Four strictly correlated electrons in a dot of 12 squares

In the continuous plane, the density ρ is constant on unit squares, listed with their lowest corners: A (1,0) 0.1, B (2,0) 0.5, C (3,0) 0.3, D (4,0) 0.2, E (1,1) 0.4, F (2,1) 0.3, G (3,1) 0.6, H (4,1) 0.3, J (0,2) 0.2, K (1,2) 0.2, L (2,2) 0.2, M (3,2) 0.7. Pairs at distance d repel with w = 1/√(d² + 1). V is the least mean repulsion of any plan, a joint distribution of the 4 positions with density ρ.

Bounds on V are rounded outwards (lower ones down, upper ones up), and the constant κ is rounded up. Gaps come from the printed numbers.

With ∫rρ = (11.5, 6.2) and ∫r²ρ ≈ 50.267, the mean d² of a pair is at most (2/3)(50.267 − 170.69/4) = 5.063, which would need a fixed centre of mass. As w is falling and convex in d², V ≥ 2.436.

A plan on cell centres becomes a continuous one, with the same distances, when all particles slide together across their cells. This one gives V ≤ 2.846:
probability | cells | d² | repulsion, rounded
0.1 | ADGL | 9, 5, 5, 2, 8, 2 | 0.3162 + 0.4082 + 0.4082 + 0.5774 + 0.3333 + 0.5774 = 2.6207
0.1 | BEGM | 2, 2, 5, 4, 5, 1 | 0.5774 + 0.5774 + 0.4082 + 0.4472 + 0.4082 + 0.7071 = 3.1255
0.1 | BEHM | 2, 5, 5, 9, 5, 2 | 0.5774 + 0.4082 + 0.4082 + 0.3162 + 0.4082 + 0.5774 = 2.6956
0.1 | BGHK | 2, 5, 5, 1, 5, 10 | 0.5774 + 0.4082 + 0.4082 + 0.7071 + 0.4082 + 0.3015 = 2.8106
0.1 | BGHL | 2, 5, 4, 1, 2, 5 | 0.5774 + 0.4082 + 0.4472 + 0.7071 + 0.5774 + 0.4082 = 3.1255
0.1 | BGKM | 2, 5, 5, 5, 1, 4 | 0.5774 + 0.4082 + 0.4082 + 0.4082 + 0.7071 + 0.4472 = 2.9563
0.1 | CEGM | 5, 1, 4, 4, 5, 1 | 0.4082 + 0.7071 + 0.4472 + 0.4472 + 0.4082 + 0.7071 = 3.1250
0.2 | CFJM | 2, 13, 4, 5, 2, 9 | 0.5774 + 0.2673 + 0.4472 + 0.4082 + 0.5774 + 0.3162 = 2.5937
0.1 | DEFM | 10, 5, 5, 1, 5, 2 | 0.3015 + 0.4082 + 0.4082 + 0.7071 + 0.4082 + 0.5774 = 2.8106

For a lower bound, take any plan and round each coordinate up or down at random, independently and without bias, to a mesh of spacing h. That adds a variance of h²/6 on average, so if w″ ≤ κ the repulsion rises by at most κh²/6 for each pair and axis, or 2κh² in all. Here w″ peaks at d² = 1.5, and κ = 0.203 suffices. Whatever the plan, each cell's weight goes equally to its corners, giving node occupations m. So for any potential u on the nodes, the rounded plan costs at least the mesh bound, Σmu + min(repulsion − Σu), minimized over all their configurations. For h = 1, with an optimal u rounded:
y = 0, x = 1, 2, 3, 4, 5: m = 0.025, 0.15, 0.2, 0.125, 0.05; u = 0.206, 0.456, 0.581, 0.46, 0.206
y = 1, x = 1, 2, 3, 4, 5: m = 0.125, 0.325, 0.425, 0.35, 0.125; u = 0.362, 0.771, 1.009, 0.778, 0.37
y = 2, x = 0, 1, 2, 3, 4, 5: m = 0.05, 0.2, 0.275, 0.45, 0.4, 0.075; u = 0.085, 0.369, 0.795, 1.034, 0.803, 0.377
y = 3, x = 0, 1, 2, 3, 4: m = 0.05, 0.1, 0.1, 0.225, 0.175; u = 0, 0.231, 0.481, 0.637, 0.484
Rounded down, Σmu is 2.7114 and the minimum is −0.1286, with particles at (3, 1), (0, 2), (3, 2) and (5, 2).

Finer meshes, with upper bounds from sliding plans across cells of side h (the best of which stands for V in gap/V), give
h | nodes | mesh bound | 2κh², rounded up | V ≥ | V ≤ | gap/V | time
1 | 21 | 2.582 | 0.406 | 2.176 | 2.846 | 25% | 0.04 s
1/2 | 65 | 2.662 | 0.102 | 2.560 | 2.728 | 6.2% | 0.7 s
1/3 | 133 | 2.679 | 0.046 | 2.633 | 2.707 | 2.7% | 8 s

Averages over the finest plan (uncertified):
one electron in | the others' centre | nearest neighbour
A, around (1.5, 0.5) | (3.4, 1.8) | 1.9
B, around (2.5, 0.5) | (3.0, 1.9) | 1.6
C, around (3.5, 0.5) | (2.5, 1.9) | 1.5
D, around (4.5, 0.5) | (2.6, 1.8) | 1.8
E, around (1.5, 1.5) | (3.5, 1.5) | 1.8
F, around (2.5, 1.5) | (2.8, 1.6) | 1.5
G, around (3.5, 1.5) | (2.8, 1.5) | 1.4
H, around (4.5, 1.5) | (2.3, 1.6) | 1.6
J, around (0.5, 2.5) | (3.2, 1.4) | 2.3
K, around (1.5, 2.5) | (3.3, 1.3) | 2.0
L, around (2.5, 2.5) | (3.1, 1.1) | 1.5
M, around (3.5, 2.5) | (2.7, 1.2) | 1.4